Ground-state bootstrap of a double well coupled to three harmonic modes

On the whole of ℝ⁴, with ħ = 1, H = ½(p_x² + p_y² + p_z² + p_w²) + V and
  V = (x² − 1)² + 3(y − x²/2)² + 0.25z² + x²z² + 0.25(w − z)².
Bound the ground energy E₀ on both sides.

Bounds, including derived ones, are rounded outwards (lower ones down, upper ones up). Widths, growth factors and percentages come from the printed numbers, and keep two significant digits.

Expanded, V = 1.75x⁴ + x²z² − 3x²y − 2x² + 3y² + 0.5z² − 0.5zw + 0.25w² + 1. The ground state is invariant under x → −x and (z, w) → (−z, −w). The partial derivatives of V are
  V_x = 7x³ + 2xz² − 6xy − 4x
  V_y = −3x² + 6y
  V_z = 2x²z + z − 0.5w
  V_w = −0.5z + 0.5w
Stationarity, ⟨[H, O]⟩ = 0, gives
  O = xp_x: ⟨p_x²⟩ = 7⟨x⁴⟩ + 2⟨x²z²⟩ − 6⟨x²y⟩ − 4⟨x²⟩
  O = yp_y: ⟨p_y²⟩ = −3⟨x²y⟩ + 6⟨y²⟩
  O = zp_z: ⟨p_z²⟩ = 2⟨x²z²⟩ + ⟨z²⟩ − 0.5⟨zw⟩
  O = wp_w: ⟨p_w²⟩ = −0.5⟨zw⟩ + 0.5⟨w²⟩
  O = p_y: −3⟨x²⟩ + 6⟨y⟩ = 0
  O = zp_w − wp_z: −2⟨x²zw⟩ − 0.5⟨z²⟩ − 0.5⟨zw⟩ + 0.5⟨w²⟩ = 0
So E₀ = ⟨ε⟩, with ε = 5.25x⁴ + 3x²z² − 7.5x²y − 4x² + 6y² + z² − zw + 0.5w² + 1.

Every state has ⟨O†O⟩ ≥ 0, and the ground state also has ⟨O†[H, O]⟩ ≥ 0, as O cannot lower its energy. For O = ∂_x + W, with a polynomial W, these are ⟨P⟩ ≥ 0 and ⟨N⟩ ≥ 0, where
  P = xV_x + W² − W_x, N = ½V_xx − 2WV_x + 0.5|∇W|², and likewise in the other variables.

From below:
  O = ∂_x + 0.5x: P₁ = 7x⁴ + 2x²z² − 6x²y − 3.75x² − 0.5
  O = ∂_y + 2.4y − 1.2x²: P₂ = 1.44x⁴ − 8.76x²y + 11.76y² − 2.4
  O = ∂_z + 0.9z − 0.3w: P₃ = 2x²z² + 1.81z² − 1.04zw + 0.09w² − 0.9
  O = ∂_w − 0.3z + 0.6w: P₄ = 0.09z² − 0.86zw + 0.86w² − 0.6
  ε − 0.5P₁ − 0.5P₂ − 0.5P₃ − 0.5P₄ = 1.03x⁴ + x²z² − 0.12x²y − 2.125x² + 0.12y² + 0.05z² − 0.05zw + 0.025w² + 3.2
This equals 2.03 + x²z² + Σ vᵀGv, where the positive pivots of G's Gaussian elimination show that it is a sum of squares:
  v = (y, x², 1), G = [0.12, −0.06, 0; −0.06, 1.03, −1.0625; 0, −1.0625, 1.17], pivots ≈ 0.12, 1.0, 0.041
  v = (w, z), G = [0.025, −0.025; −0.025, 0.05], pivots ≈ 0.025, 0.025
Hence E₀ ≥ 2.03.

Give weight 1 to x and z and weight 2 to y, w and each momentum. Both conditions, for all O up to a total weight, and stationarity, for products of two such O, form a semidefinite program in the moments. Its least and greatest ⟨H⟩ bound E₀, and its duals are checked exactly. The width between the bounds is relative to the zero-point energy, E₀ − min V ≈ 3.24.

constraints | free moments | lower | upper | width | seconds
⟨V⟩ with position moments only | 11 | 0 | none | — | 0.06
weight 2, without ⟨O†[H, O]⟩ ≥ 0 | 10 | 2.13 | none | — | 0.08
weight 2 (12 operators) | 10 | 2.13 | 4.00 | 0.58 | 0.1
weight 3 (28 operators) | 34 | 3.216 | 3.47 | 0.078 | 0.2
weight 4 (72 operators) | 83 | 3.23735 | 3.2389 | 4.8×10⁻⁴ | 2
weight 5 (144 operators) | 219 | 3.237499 | 3.23751118 | 3.8×10⁻⁶ | 35

Trial states give E₀ ≤ 3.36 (Hartree product) and E₀ ≤ 3.237511 (20 oscillator states a variable). The bootstrap's upper bound passes the first at weight 4.

With constraints left out at weight 4, each bound's distance from the opposite end of the best interval, [3.237499, 3.237511], grows by the factor in brackets:

restriction | lower | upper
momenta appear in no product | 3.201 (×230) | 3.87 (×450)
no product of two momenta | 3.2350 (×16) | 3.254 (×12)
no O above weight 2 mixes variables | 3.168 (×430) | 3.57 (×240)
⟨O†O⟩ only to weight 3 | 3.2332 (×27) | 3.268 (×22)
no O of weight 4 acts on y | 3.2362 (×8.1) | 3.271 (×24)

The same constraints bound other means. The further columns are uncertified.

mean of | certified at weight 4 | a loose optimum at weight 2, without ⟨O†[H, O]⟩ ≥ 0 | Hartree product state
y | [0.21545, 0.21597] | 0.53 | 0.19
x² | [0.4309, 0.4320] | 1.056 | 0.39
y² | [0.27124, 0.27149] | 0.48 | 0.24
z² | [0.42186, 0.42244] | 0.63 | 0.38
w² | [0.82381, 0.82414] | 0.95 | 0.71
x²y² | [0.15343, 0.15392] | not fixed | 0.093
zw | [0.16514, 0.16554] | 0.32 | 0 within 10⁻⁴
y²w² | [0.22192, 0.22210] | not fixed | 0.17
x⁴ | [0.4410, 0.4425] | 1.115 | 0.35

The loose optimum has ⟨x⁴⟩/⟨x²⟩² = 1.00, as if |x| took a single value, while the true ratio is in [2.363, 2.384]. The covariance of x² and y² is in [0.03614, 0.03705], so they are correlated. A Gaussian with variances 0.32, 0.2, 0.39 and 0.71, centred at (0, 0.16, 0, 0), gives E₀ ≤ 3.431, above the best upper bound by 6.0% of the zero-point energy.